Ising sawtooth chain, with J₁, J₂, J₃, J₄, J₅ and h

Each cell of an infinite sawtooth chain has spins a and b, each ±1. A prime marks a spin of the previous cell, and a double prime one of the cell before that. The energy is the sum over cells of w = J₁aa′ + J₂(ab + ab′) + J₃bb″ + J₄aa′b′ + J₅(ba′ + ab″) − h(a + b). Bound the least energy per cell, E₀, over all sequences, for (J₁, J₂, J₃, J₄, J₅, h) = (2, −3, 2, −2, 1, 1), (7, 9, 2, 6, 1, 9) and (4, 3, 2, 1, 1, 2).

Write a cell (a, b) as U = ++, X = +−, Y = −+ or D = −−. A sequence is a walk v → v′ on 16 states, the last two cells, and w(x) is the cost of appending x. For any function u, u(v′) − u(v) telescopes, so E₀ ≥ min [w + u(v′) − u(v)] over all steps. Any cycle's mean cost is an upper bound, and the best u reaches the minimum mean cycle.

For (2, −3, 2, −2, 1, 1), no step is cheaper than appending D to UX, so E₀ ≥ −2 − 6 − 2 − 2 − 2 + 2 = −12. Howard's policy iteration chooses one step p from each state, at first the cheapest. It keeps the best cycle, reroutes the states that miss it, and solves u(v) = w − (cycle mean) + u(v′) along p. The next round takes the steps of least w + u(v′). The table gives each round's p, after rerouting, and its u.

v | w(U) | w(X) | w(Y) | w(D) | p₁ | u₁ | p₂ | u₂ | p₃ | u₃ | p₄ | u₄
UU | −4 | −2 | 8 | −2 | U | 0 | X | 16/3 | X | 0 | X | 0
UX | 6 | 8 | −2 | −12 | D | −20 | D | 0 | D | −13/2 | D | −13/2
UY | −6 | 0 | 6 | 0 | U | −2 | X | 22/3 | U | 5/2 | X | 2
UD | −4 | 2 | 4 | −2 | U | −6 | D | 10 | D | 7/2 | U | 3
XU | −10 | 0 | 6 | 4 | U | −6 | X | 22/3 | U | −3/2 | U | −3/2
XX | 0 | 10 | −4 | −6 | D | −14 | D | 6 | D | −1/2 | D | −1/2
XY | −12 | 2 | 4 | 6 | U | −8 | X | 28/3 | U | −7/2 | U | −7/2
XD | −10 | 4 | 2 | 4 | U | −12 | U | 14/3 | U | −3 | U | −3
YU | −4 | −2 | 8 | −2 | U | 0 | X | 16/3 | X | 0 | X | 0
YX | 6 | 8 | −2 | −12 | D | −20 | D | 0 | D | −13/2 | D | −13/2
YY | −6 | 0 | 6 | 0 | U | −2 | X | 22/3 | U | 5/2 | X | 2
YD | −4 | 2 | 4 | −2 | U | −6 | D | 10 | D | 7/2 | U | 3
DU | −10 | 0 | 6 | 4 | U | −6 | X | 22/3 | U | −3/2 | U | −3/2
DX | 0 | 10 | −4 | −6 | D | −14 | D | 6 | D | −1/2 | D | −1/2
DY | −12 | 2 | 4 | 6 | U | −8 | X | 28/3 | U | −7/2 | U | −7/2
DD | −10 | 4 | 2 | 4 | U | −12 | U | 14/3 | U | −3 | U | −3

Gaps are relative to the full range of the energy per cell, from the minimum to the maximum mean cycle, 37/2.
Round 1: repeating (U) gives E₀ ≤ −4. A worst step, UU → UX, gives E₀ ≥ −2 − 20 = −22, a gap of 97%.
Round 2: repeating (DUX) gives E₀ ≤ −22/3. A worst step, XY → YU, gives E₀ ≥ −12 + 16/3 − 28/3 = −16, a gap of 47%.
Round 3: repeating (XDUU) gives E₀ ≤ −17/2. A worst step, UY → YX, gives E₀ ≥ −13/2 − 5/2 = −9, a gap of 2.7%.
Round 4: repeating (XDUU) gives E₀ ≤ −17/2. Take u = u₄. Then no excess Δ = w + u(v′) − u(v) + 17/2 is negative:

v | u | Δ(U) | Δ(X) | Δ(Y) | Δ(D)
UU | 0 | 9/2 | 0 | 37/2 | 19/2
UX | −13/2 | 39/2 | 45/2 | 19/2 | 0
UY | 2 | 1/2 | 0 | 29/2 | 19/2
UD | 3 | 0 | 7 | 6 | 1/2
XU | −3/2 | 0 | 7/2 | 18 | 17
XX | −1/2 | 15/2 | 37/2 | 3/2 | 0
XY | −7/2 | 0 | 15/2 | 18 | 21
XD | −3 | 0 | 15 | 10 | 25/2
YU | 0 | 9/2 | 0 | 37/2 | 19/2
YX | −13/2 | 39/2 | 45/2 | 19/2 | 0
YY | 2 | 1/2 | 0 | 29/2 | 19/2
YD | 3 | 0 | 7 | 6 | 1/2
DU | −3/2 | 0 | 7/2 | 18 | 17
DX | −1/2 | 15/2 | 37/2 | 3/2 | 0
DY | −7/2 | 0 | 15/2 | 18 | 21
DD | −3 | 0 | 15 | 10 | 25/2

Δ vanishes along XD → DU → UU → UX → XD, which repeats (UUXD), so E₀ = (2J₂ − 2J₃ + 2J₄ − 2J₅ − h)/2 = −17/2. No other cycle ties. A cheapest fault, …(UUXD) UXD (UUXD)…, pays 7/2 on DU → UX. Now vary J₂ alone. As E₀ is concave, certificates at the crossings and limits (not shown) prove the whole table.

a ground state | E₀ | range
(U) | 2 + 2J₂ | J₂ ≤ −15/2
(UUXD) | (2J₂ − 11)/2 | −15/2 ≤ J₂ ≤ 1/2
(UXD) | (2J₂ − 16)/3 | 1/2 ≤ J₂ ≤ 17/10
(XYYD) | (−5 − 2J₂)/2 | 17/10 ≤ J₂ ≤ 5/2
(Y) | −2J₂ | J₂ ≥ 5/2

For (7, 9, 2, 6, 1, 9), no step is cheaper than appending Y to XU, so E₀ ≥ −7 − 18 − 2 − 6 + 2 = −31.

v | w(U) | w(X) | w(Y) | w(D) | p₁ | u₁
UU | 17 | 11 | −29 | 1 | Y | −17/2
UX | −13 | −19 | 1 | 31 | X | −15/2
UY | −11 | −13 | −5 | 29 | X | 0
UD | −17 | −19 | 1 | 35 | X | −15/2
XU | 11 | 13 | −31 | 7 | Y | −21/2
XX | −19 | −17 | −1 | 37 | U | −9
XY | −17 | −11 | −7 | 35 | U | −5
XD | −23 | −17 | −1 | 41 | U | −13
YU | 17 | 11 | −29 | 1 | Y | −17/2
YX | −13 | −19 | 1 | 31 | X | −15/2
YY | −11 | −13 | −5 | 29 | X | 0
YD | −17 | −19 | 1 | 35 | X | −15/2
DU | 11 | 13 | −31 | 7 | Y | −21/2
DX | −19 | −17 | −1 | 37 | U | −9
DY | −17 | −11 | −7 | 35 | U | −5
DD | −23 | −17 | −1 | 41 | U | −13

Round 1: repeating (XXUY) gives E₀ ≤ −41/2. Take u = u₁. Then no excess Δ = w + u(v′) − u(v) + 41/2 is negative:

v | u | Δ(U) | Δ(X) | Δ(Y) | Δ(D)
UU | −17/2 | 75/2 | 65/2 | 0 | 45/2
UX | −15/2 | 9/2 | 0 | 24 | 46
UY | 0 | 1 | 0 | 31/2 | 42
UD | −15/2 | 1/2 | 0 | 24 | 50
XU | −21/2 | 67/2 | 73/2 | 0 | 61/2
XX | −9 | 0 | 7/2 | 47/2 | 107/2
XY | −5 | 0 | 7 | 37/2 | 53
XD | −13 | 0 | 15/2 | 55/2 | 123/2
YU | −17/2 | 75/2 | 65/2 | 0 | 45/2
YX | −15/2 | 9/2 | 0 | 24 | 46
YY | 0 | 1 | 0 | 31/2 | 42
YD | −15/2 | 1/2 | 0 | 24 | 50
DU | −21/2 | 67/2 | 73/2 | 0 | 61/2
DX | −9 | 0 | 7/2 | 47/2 | 107/2
DY | −5 | 0 | 7 | 37/2 | 53
DD | −13 | 0 | 15/2 | 55/2 | 123/2

Δ vanishes along XX → XU → UY → YX → XX, which repeats (UYXX), so E₀ = (2J₅ − 2J₂ − 2J₃ − 2J₄ − h)/2 = −41/2. No other cycle ties. A cheapest fault, …(UYXX) UYUYXX (UYXX)…, pays 1 on UY → YU. Now vary h ≥ 0 alone.

a ground state | E₀ | range
(X) | −17 | 0 ≤ h ≤ 2
(UYXX) | (−32 − h)/2 | 2 ≤ h ≤ 10
(UY) | −11 − h | 10 ≤ h ≤ 46
(U) | 35 − 2h | h ≥ 46

For (4, 3, 2, 1, 1, 2), no step is cheaper than appending Y to XU, so E₀ ≥ −4 − 6 − 2 − 1 + 2 = −11.

v | w(U) | w(X) | w(Y) | w(D) | p₁ | u₁ | p₂ | u₂
UU | 11 | 3 | −9 | −5 | Y | −3 | D | −4
UX | 3 | −5 | −1 | 3 | X | −1 | X | −1
UY | −1 | −5 | −1 | 7 | X | 0 | X | 0
UD | −5 | −9 | 3 | 11 | X | −5 | X | −5
XU | 5 | 5 | −11 | 1 | Y | −5 | Y | −5
XX | −3 | −3 | −3 | 9 | U | −2 | U | −2
XY | −7 | −3 | −3 | 13 | U | −4 | U | −5
XD | −11 | −7 | 1 | 17 | U | −10 | U | −10
YU | 11 | 3 | −9 | −5 | Y | −3 | D | −4
YX | 3 | −5 | −1 | 3 | X | −1 | X | −1
YY | −1 | −5 | −1 | 7 | X | 0 | X | 0
YD | −5 | −9 | 3 | 11 | X | −5 | X | −5
DU | 5 | 5 | −11 | 1 | Y | −5 | Y | −5
DX | −3 | −3 | −3 | 9 | U | −2 | U | −2
DY | −7 | −3 | −3 | 13 | U | −4 | U | −5
DD | −11 | −7 | 1 | 17 | U | −10 | U | −10

Gaps are relative to the full range, 23.
Round 1: repeating (XXUY) gives E₀ ≤ −6. A worst step, UU → UD, gives E₀ ≥ −5 − 5 + 3 = −7, a gap of 4.3%.
Round 2: repeating (XXUY) gives E₀ ≤ −6. Take u = u₂. Then no excess Δ = w + u(v′) − u(v) + 6 is negative:

v | u | Δ(U) | Δ(X) | Δ(Y) | Δ(D)
UU | −4 | 17 | 12 | 1 | 0
UX | −1 | 5 | 0 | 1 | 0
UY | 0 | 1 | 0 | 5 | 8
UD | −5 | 1 | 0 | 9 | 12
XU | −5 | 12 | 15 | 0 | 7
XX | −2 | 0 | 3 | 0 | 7
XY | −5 | 0 | 7 | 8 | 19
XD | −10 | 0 | 7 | 12 | 23
YU | −4 | 17 | 12 | 1 | 0
YX | −1 | 5 | 0 | 1 | 0
YY | 0 | 1 | 0 | 5 | 8
YD | −5 | 1 | 0 | 9 | 12
DU | −5 | 12 | 15 | 0 | 7
DX | −2 | 0 | 3 | 0 | 7
DY | −5 | 0 | 7 | 8 | 19
DD | −10 | 0 | 7 | 12 | 23

Δ vanishes along XX → XU → UY → YX → XX, which repeats (UYXX), so E₀ = (2J₅ − 2J₂ − 2J₃ − 2J₄ − h)/2 = −6. Other cycles, such as (UDXY), (UYXD) and (UYXXYUDX), have no excess either. In all, 13 steps on 10 states lie on such cycles. The largest eigenvalue of their adjacency matrix is the root 1.2720 of x⁴ − x² − 1, whose logarithm, 0.241, is the residual entropy per cell. Now vary J₂ alone.

a ground state | E₀ | range
(U) | 5 + 2J₂ | J₂ ≤ −8
(UUXD) | J₂ − 3 | −8 ≤ J₂ ≤ −6
(UDY) | (2J₂ − 15)/3 | −6 ≤ J₂ ≤ −3/2
(UYXD) | −6 | −3/2 ≤ J₂ ≤ 3
(UYXX) | −3 − J₂ | 3 ≤ J₂ ≤ 6
(X) | 3 − 2J₂ | J₂ ≥ 6